Closing an energy window from both sides: 8 electrons in 7 orbitals of the formamidinium ion with its N1–C–N3–H7 dihedral at 100°

The formamidinium ion (CH₅N₂⁺, SMILES NC=[NH2+], with its heavy atoms numbered from the left), turned about its C–N3 bond so that the dihedral N1–C–N3–H7 is 100° (from 180°). Bond lengths in Å: N1–C, C–N3 1.30; N1–H5 1.01. We keep 8 electrons in 7 localized RHF/cc-pVDZ orbitals, and freeze the other 16. Filled in the mean field: 1 = σ(C–N3), 2 = σ(N1–H5), 3 = π(N1–C), 4 = p(N3). Empty: 5 = π*(N1–C), 6 = σ*(N1–H5), 7 = σ*(C–N3).

H = Σ h_pq E_pq + ½ Σ (pq|rs)(E_pq E_rs − δ_qr E_ps), where E_pq = a_p†a_q + b_p†b_q, and a and b annihilate up and down electrons. Our bounds are for this finite model, defined by these rounded integrals, with h_pq = h_qp, (pq|rs) = (qp|rs) = (rs|pq) and all others zero. Repulsion integrals under 10 were replaced by their mean field. All energies are in millihartree.
h11 = −4314, h22 = −3732, h33 = −3442, h44 = −3276, h55 = −3173, h66 = −2565, h77 = −2984, h12 = 41, h13 = −1, h14 = 53, h16 = −34, h17 = 80, h23 = −1, h24 = −4, h26 = −394, h27 = 7, h34 = −16, h35 = −52, h45 = 30, h46 = 28, h57 = 3, h67 = 43
(11|11) = 826, (11|22) = 238, (11|33) = 332, (11|44) = 573, (11|55) = 476, (11|66) = 224, (11|77) = 732, (22|22) = 791, (22|33) = 505, (22|44) = 194, (22|55) = 380, (22|66) = 681, (22|77) = 255, (33|33) = 552, (33|44) = 253, (33|55) = 464, (33|66) = 448, (33|77) = 345, (44|44) = 634, (44|55) = 334, (44|66) = 185, (44|77) = 548, (55|55) = 541, (55|66) = 342, (55|77) = 487, (66|66) = 666, (66|77) = 238, (77|77) = 711
(14|14) = 57, (15|15) = 24, (17|17) = 165, (23|23) = 36, (25|25) = 17, (26|26) = 163, (35|35) = 121, (36|36) = 17, (47|47) = 29, (57|57) = 33
(11|16) = 24, (11|17) = −42, (11|26) = 36, (11|27) = −21, (11|35) = −95, (11|46) = −17, (11|67) = −16, (22|14) = −11, (22|16) = −11, (22|17) = 34, (22|24) = −10, (22|26) = 64, (22|27) = 39, (22|35) = 133, (22|45) = −14, (22|46) = 14, (22|67) = 22, (33|14) = −15, (33|17) = 54, (33|26) = 113, (33|27) = 12, (33|35) = 86, (33|45) = −17, (33|67) = 14, (44|16) = 16, (44|17) = −122, (44|26) = 26, (44|27) = −14, (44|35) = −49, (44|45) = 31, (44|46) = −23, (44|67) = −15, (55|17) = 81, (55|26) = 76, (55|35) = −41, (55|45) = −18, (66|14) = −10, (66|16) = −12, (66|17) = 29, (66|24) = −10, (66|27) = 31, (66|35) = 112, (66|45) = −12, (66|46) = 15, (66|67) = 17, (77|16) = 19, (77|17) = −31, (77|26) = 39, (77|27) = −19, (77|35) = −94, (77|46) = −16, (77|67) = −14
(13|15) = −12, (13|57) = −13, (14|47) = −30, (15|37) = −12, (15|57) = 25, (17|35) = −25, (17|45) = −22, (23|25) = 24, (23|36) = 20, (23|56) = 15, (25|36) = 14, (25|56) = 11, (26|35) = 48, (26|67) = 13, (27|35) = 16, (35|67) = 10, (36|56) = 12, (37|57) = −14

We want a narrow window on the energy E of the lowest singlet. Is the lower bound or the trial state more at fault? The variational 2-RDM (two-electron reduced density matrix) lower bound, or bootstrap, is a semidefinite program. Its unknowns are the one- and two-body moments (expectation values), and it minimizes ⟨H⟩ under conditions that the true state meets. The moments that it finds, the minimizer, need not be those of any state. They can be taken real, and averaged over spin rotations. We start with the sum rules ⟨N⟩ = 8, ⟨E_pq N⟩ = 8⟨E_pq⟩ and ⟨S²⟩ = 0, and with ⟨O†O⟩ ≥ 0 for every O that removes two electrons (the P condition), adds two (Q) or moves one (G). At each step we try further conditions, going on to larger ones, up to a limit, if none gains much. We shortlist them by their results, and from that list keep the cheapest that gains at least three quarters as much as the best. We then try some larger trial states, and take the smallest that would gain more than that condition did. As if full CI were out of reach, we allow at most 416 coefficients.

For orbital 1, say, α1 = a1†a1, β1 = b1†b1, α1′ = 1 − α1, n1 = E11, m1 = 2 − n1, S1 is its spin, and z1, s1 and d1 project on zero, single and double occupation. A configuration lists the number of electrons in each orbital. The upper bound comes from a cheap configuration-interaction (CI) trial state, here CI in the configurations 2222000, 2202200, 2022020, 0222002, 2112110, 1221101, 1212101 and 2220002, at −18575.508. Its main configurations, with their weights rounded down, are 2222000 97.1%, 2202200 1.4%, 2022020 0.64%, 0222002 0.36%, 2112110 0.21%, 1212101 0.05%. We start from the minimizer's likeliest configuration, and add others, now and later, in order of their gains in perturbation theory. Numbers are computed in floating point unless they are called proved. Proved bounds are rounded outwards. Unproved energies and gains can be off by 1 in their last digit, as we round them so that they add up. Working uses the printed numbers, an expectation value given without working uses the unrounded moments, and a 0 may be a small number rounded.

Step 1. P, Q and G give −18583.931, which leaves a gap of 8.423. We show a few of the moments, rounded, in units of 10⁻⁴. We mostly pick ones that differ a lot from the trial state's, or that a test below depends on.
moment | meaning | trial state | minimizer
d6 | σ*(N1–H5) doubly occupied | 64 | 82
m3 | holes in π(N1–C) | 321 | 472
n5 | electrons in π*(N1–C) | 326 | 495
m2n6 | holes in σ(N1–H5) times electrons in σ*(N1–H5) | 279 | 338
m3n6 | holes in π(N1–C) times electrons in σ*(N1–H5) | 22 | 154
S3·S6 | spin correlation of π(N1–C) and σ*(N1–H5) | 5 | 17
E53² | a pair from π(N1–C) to π*(N1–C) | −2390 | −2758
Against the trial state, the minimizer changes the terms of H that move no electrons by +12.84. Among the others, it saves most on moving a pair from π(N1–C) to π*(N1–C) (−4.45), then two electrons from σ(N1–H5) and π(N1–C) to π*(N1–C) and σ*(C–N3) (−3.24), then a pair from σ(C–N3) to σ*(C–N3) (−2.73).
With K = n5 + n6 + n7 electrons excited, ⟨K(K − 1)⟩/⟨K⟩ would be 1 for double excitations alone. It is 1.00 in the trial state and 1.87 in the minimizer, whose excitations come in larger bunches.

Erdahl's T1 condition is ⟨O†O + OO†⟩ ≥ 0 for any sum O of products of three annihilators. The three-body terms cancel. T2 is like T1, but for products of a creator followed by two annihilators. The negative eigenvalues of the whole T1 matrix, over spin orbitals, add up to −994 in those units, with most weight on products of the orbitals 236 (21%), 157 (18%), 235 (4%) and 237 (3%). Those of T2 add up to −5400, led by 5†26 (5%), 3†17 (4%), 3†15 (3%) and 7†57 (2%).

To find the numbered tests, we scan thousands of simple inequalities at the minimizer, and pick a few that it breaks, favouring short ones with a large estimated gain.

(1) X = α2′ + β2′ + α3′ − α6 − β6 takes integer values, so X(X − 1) ≥ 0.
⟨½X(X − 1)⟩ = ⟨α6 + β6 + α2′β2′ + α2′α3′ + β2′α3′ − α2′α6 − β2′α6 − α2′β6 − β2′β6 − α3′α6 − α3′β6 + α6β6⟩ = 92 + 92 + 80 + 13 + 23 − 88 − 81 − 81 − 88 − 33 − 44 + 82 = −33, which is impossible. The trial state gives 0.

(2) W = S5·S6 − S3·S6 vanishes unless σ*(N1–H5) has an unpaired electron. If only orbital 5 has one too, W ≥ −¾, and if only 3 has, W ≥ −¼. If both have, W is 0 in the quartet and ±½√3 in the doublets. So, rounding down, W ≥ −⅞ s6.
⟨⅞ s6 + S5·S6 − S3·S6⟩ = ⅞(20) + (−23) − 17 = −22.5, which is impossible. The trial state gives 1.9.

T2′ extends T2 by letting each of its two squares add its own single annihilators, on any of the same orbitals, to O. Three sets in braces give the orbitals for each of O's three factors. Doublet or quartet limits O to that spin. We can ask that a few orbitals have a positive reduced density matrix, with only the electron numbers and spins that the other orbitals can complete. Its higher moments are new unknowns, shared with any other condition on those orbitals.
A condition's cost is its number of Lagrange multipliers: one for an equation or inequality, and r(r + 1)/2 for each spin block with r rows, which makes 3724 for P, Q and G. Its least eigenvalue is that of its matrix at the current minimizer, in the moments' units, with a row for each distinct product of operators. Its gain is the rise in the bound when we add it and solve again. A density matrix has a row for each allowed state. Higher moments are chosen to make the least eigenvalue as large as possible, even where kept conditions share them.
To search for good orbitals for a type of condition, we estimate the gains of many choices, solve with up to three of the most promising, and list the best. Other candidates may just take the orbitals of a numbered test. In all we solve with 13 conditions, and list 7.
condition | cost | least eigenvalue | gain
(1) for every choice of orbitals | 105 | – | 0.654
density matrix of {2,3,6} | 105 | −1.9 | 1.327
(2) for every choice of orbitals | 210 | – | 0.165
doublet T2 on {3,5}†{2,7}{1,6,7} | 253 | −32 | 1.566
T2′ on {5,7}†{6}{2,3,7} | 274 | −26 | 0.834
T1 on {1,3}{6,7}{2,5,7} | 308 | −36 | 1.241
T2 on {3,5}†{6,7}{1,2,7} | 308 | −32 | 1.580
We keep the density matrix of {2,3,6}, and the gap falls to 7.096.

We can also lower the upper bound. The trial state has 11 coefficients, one for each spin-adapted configuration, and we try some with more.
trial state | coefficients | fall in energy
CI with a fixed number of electrons in each group of orbitals (2 in {1,7}, 2 in {2,6}, 2 in {3,5}, 2 in {4}) | 37 | 0.943
CISD (up to two electrons moved from 2222000) | 91 | 2.123
CI with at most two singly occupied orbitals | 245 | −2.765
CISDT (up to three electrons moved from 2222000) | 255 | 2.322
We move to CISD (up to two electrons moved from 2222000), at −18577.631, and the gap falls to 4.973.

Step 2.
moment | meaning | trial state | minimizer
z1 | σ(C–N3) empty | 37 | 50
m1n6 | holes in σ(C–N3) times electrons in σ*(N1–H5) | 0 | 149
n6n7 | electrons in σ*(N1–H5) times electrons in σ*(C–N3) | 0 | 149
S1·S5 | spin correlation of σ(C–N3) and π*(N1–C) | 1 | 6
E71² | a pair from σ(C–N3) to σ*(C–N3) | −1180 | −1336
⟨K(K − 1)⟩/⟨K⟩ is 1.74, against 0.96 in the trial state.

The negative eigenvalues of T1 add up to −936, led by 157 (10%), 236 (8%), 137 (8%) and 237 (8%). Those of T2 add up to −5081, led by 6†27 (3%), 2†16 (3%), 3†17 (3%) and 7†57 (3%).

(3) The spin of π*(N1–C) can couple to σ(C–N3) only while that holds one electron, and S1·S5 is −¾ in a singlet and ¼ in a triplet. So S1·S5 ≤ ¼ s1.
⟨¼ s1 − S1·S5⟩ = ¼(7) − 6 = −4.25, which is impossible. The trial state gives 2.1. Mixing in 4.25/6.35 ≈ 67% of the trial state would repair it, so alone it can close at most that much of the gap.

(4) This tests the amplitude for moving two electrons from σ(C–N3) and π*(N1–C) to π(N1–C) and σ*(C–N3) with the T2 operators u = b1†a1a7 and v = b3†a1a5, writing (u,v) for ⟨u†v + vu†⟩.
(u,u) = ⟨α1β1′α7 + α1′β1α7′⟩ = ⟨α1′ − α1′β1′ − α1′α7 + β1′α7⟩ = 54 − 50 − 53 + 50 = 1
(v,v) = ⟨α1β3′α5 + α1′β3α5′⟩ = ⟨α1′ − α1′β3′ − α1′α5 + β3′α5⟩ = 54 − 23 − 21 + 200 = 210
(u,v) = ⟨−a7†b3†b1a5⟩ = −42
For O = 7u + v, (O,O) = 49(1) + 210 + 14(−42) = −329, which is impossible. The trial state gives 40.

Braces limit O to some orbitals.
We solve with 15 conditions, and list 8.
condition | cost | least eigenvalue | gain
(3) alone | 1 | – | 0.017
(4) with any coefficients | 3 | −7.6 | 0.445
density matrix of {1,5} | 15 | −2.1 | 0.017
T1 on {1,3,5,7} | 220 | −15 | 0.717
T2 on {3,5}†{6,7}{1,2,7} | 308 | −20 | 0.707
T1 on {1,6}{3,5}{1,2,6,7} | 355 | −23 | 1.236
T2 on {1,2,7}†{1,7}{3,5} | 378 | −20 | 1.378
doublet T1 on {1,6}{2,3,5}{1,2,6,7} | 595 | −23 | 1.041
We keep T1 on {1,6}{3,5}{1,2,6,7}, and the gap falls to 3.737.

trial state | coefficients | fall in energy
the same CI with 2002220, 0202202, 0022022, 2102210, 0112112, 2102201, 0212102 and 1202201 added | 100 | 0.980
multireference CISD (up to two electrons moved from 2222000 or 2202200) | 148 | 0.812
multireference CISD (up to two electrons moved from 2222000, 2202200 or 2022020) | 202 | 0.976
CISDT (up to three electrons moved from 2222000) | 255 | 0.199
The condition gained more, so the trial state stays.

Step 3.
moment | meaning | trial state | minimizer
m1m3 | holes in σ(C–N3) times holes in π(N1–C) | 6 | 78
m1n7 | holes in σ(C–N3) times electrons in σ*(C–N3) | 156 | 187
m2n7 | holes in σ(N1–H5) times electrons in σ*(C–N3) | 2 | 132
n6n7 | electrons in σ*(N1–H5) times electrons in σ*(C–N3) | 0 | 143
E53² | a pair from π(N1–C) to π*(N1–C) | −2535 | −2684
Against the trial state, the minimizer changes the terms of H that move no electrons by +6.98. Among the others, it saves most on moving a pair from π(N1–C) to π*(N1–C) (−1.81), then a pair from σ(N1–H5) to σ*(N1–H5) (−1.42), then a pair from σ(C–N3) to σ*(C–N3) (−1.16).
⟨K(K − 1)⟩/⟨K⟩ is 1.71, against 0.96 in the trial state.

The negative eigenvalues of T1 add up to −591, led by 147 (8%), 127 (7%), 157 (5%) and 227 (5%). Those of T2 add up to −3622, led by 6†27 (4%), 5†17 (3%), 3†17 (3%) and 2†46 (2%).

(5) X = α1′ + β4′ − α7 takes integer values, so X(X − 1) ≥ 0.
⟨½X(X − 1)⟩ = ⟨α7 + α1′β4′ − α1′α7 − β4′α7⟩ = 51 + 4 − 48 − 11 = −4, which is impossible. The trial state gives 1.9.

(6) This tests the amplitude for moving a pair from σ(C–N3) to π(N1–C) with the T2 operators u = b3†a1a7 and v = b1†a3a7.
(u,u) = ⟨α1β3′α7 + α1′β3α7′⟩ = ⟨α1′ − α1′β3′ − α1′α7 + β3′α7⟩ = 52 − 22 − 48 + 17 = −1, which is already impossible
(v,v) = ⟨β1′α3α7 + β1α3′α7′⟩ = ⟨α3′ − β1′α3′ + β1′α7 − α3′α7⟩ = 219 − 22 + 45 − 15 = 227
(u,v) = ⟨−a3†b3†b1a1⟩ = −32
For O = 9u + v, (O,O) = 81(−1) + 227 + 18(−32) = −430, which is impossible. The trial state gives 116.

We solve with 26 conditions, and list 9. From a long list like this one we also drop some at random, but never the best of all.
condition | cost | least eigenvalue | gain
(5) for every choice of orbitals | 105 | – | 0.136
density matrix of {1,4,7} | 105 | −0.44 | 0.298
(6) for every choice of orbitals | 210 | – | 0.184
T2 on {1,2,7}†{1,7}{3,5} | 378 | −12 | 0.649
T2 on {1,3,7} | 423 | −8.5 | 0.354
T2 on {1,3,5,7}†{7}{1,3,4,5,7} | 802 | −13 | 0.655
T1 on {1,3,4,5,7} | 875 | −15 | 0.881
quartet T2 on {1,2,3,4,7}†{1,5,6,7}{3,5,6,7} | 1275 | −13 | 0.855
T2′ on {1,2,5,7}†{1,7}{1,3,5,7} | 1921 | −13 | 0.848
We keep T1 on {1,3,4,5,7}, and the gap falls to 2.856.

trial state | coefficients | fall in energy
the same CI with 2002220, 0202202 and 0022022 added | 94 | 0.786
multireference CISD (up to two electrons moved from 2222000 or 2202200) | 148 | 0.812
multireference CISD (up to two electrons moved from 2222000, 2202200 or 2022020) | 202 | 0.976
CISDT (up to three electrons moved from 2222000) | 255 | 0.199
We move to multireference CISD (up to two electrons moved from 2222000, 2202200 or 2022020), at −18578.607, and the gap falls to 1.880.

Step 4. The unit is now 10⁻⁵.
moment | meaning | trial state | minimizer
d7 | σ*(C–N3) doubly occupied | 400 | 449
m1n6 | holes in σ(C–N3) times electrons in σ*(N1–H5) | 15 | 1072
m2n7 | holes in σ(N1–H5) times electrons in σ*(C–N3) | 31 | 1099
E31E75 | electrons from σ(C–N3) to π(N1–C) and from π*(N1–C) to σ*(C–N3) | 914 | 1162
E72E53 | electrons from σ(N1–H5) to σ*(C–N3) and from π(N1–C) to π*(N1–C) | −2464 | −5938
⟨K(K − 1)⟩/⟨K⟩ is 1.53, against 1.00 in the trial state.

The negative eigenvalues of T1 add up to −3697, led by 235 (10%), 236 (9%), 167 (7%) and 267 (6%). Those of T2 add up to −22345, led by 5†26 (3%), 2†16 (3%), 2†26 (3%) and 6†26 (3%).

(7) This tests the amplitude for moving two electrons from σ(C–N3) and π*(N1–C) to π(N1–C) and σ*(C–N3) with the T2 operators u = b7†a1a7 and v = b5†a3a7.
(u,u) = ⟨α1α7β7′ + α1′α7′β7⟩ = ⟨α7 − α1′α7 + α1′β7 − α7β7⟩ = 508 − 455 + 412 − 449 = 16
(v,v) = ⟨α3β5′α7 + α3′β5α7′⟩ = ⟨α7 + α3′β5 − α3′α7 − β5α7⟩ = 508 + 1930 − 91 − 162 = 2185
(u,v) = ⟨−a3†b7†b5a1⟩ = −285
For O = 9u + v, (O,O) = 81(16) + 2185 + 18(−285) = −1649, which is impossible. The trial state gives 1056.

We solve with 11 conditions, and list 6.
condition | cost | least eigenvalue | gain
T2 on {5,7}†{7}{1,3} | 46 | −21 | 0.096
T1 on {2,3,5,6,7} | 875 | −141 | 0.391
quartet T2 on {1,2,3,4,7}†{1,5,6,7}{3,5,6,7} | 1275 | −42 | 0.305
doublet T1 on {5,6,7}{2,3,5,7}{2,3,4,6,7} | 1711 | −148 | 0.436
T2 on {2,3,5,6,7}†{2,5}{2,3,5,6} | 2155 | −135 | 0.181
doublet T2 on {2,3,5,6,7}†{2,3,6}{3,5,6} | 2485 | −141 | 0.208
We keep T1 on {2,3,5,6,7}, and the gap falls to 1.489.

trial state | coefficients | fall in energy
the same CI with 0112112, 0212102 and 0221102 added | 206 | 0.077
the same CI with 0112112, 0212102, 0221102, 0002222, 1111211, 1112111, 2110112 and 1121111 added | 224 | 0.088
The condition gained more, so the trial state stays.

We stop here, at our limit of four steps.

These four additions cost 2210. Leaving out each addition in turn would lose 0.007, 0.070, 0.911 and 0.391. For comparison, with the last trial state, P, Q and G would leave 0.867 with all of T1 at a cost of 6958, or 0.144 with all of T2′ at a cost of 74781.

For the conditions that we kept, the Lagrange multipliers write H as a constant plus terms with nonnegative expectation values (a sum-of-squares certificate, too long to print). Rounding them and the trial state, checking in exact arithmetic and rounding the result outwards proves −18580.096 ≤ E ≤ −18578.606.
Evaluating the certificate in the trial state shows where the remaining gap is, rounded so as to add up: 0.017 in P, 0.181 in Q, 0.640 in G, 0.015 in the density matrix of {2,3,6}, 0.088 in T1 on {1,6}{3,5}{1,2,6,7}, 0.321 in T1 on {1,3,4,5,7} and 0.227 in T1 on {2,3,5,6,7}. Full CI, which is affordable here, gives −18578.705, so 0.098 of the gap is the trial state's own error.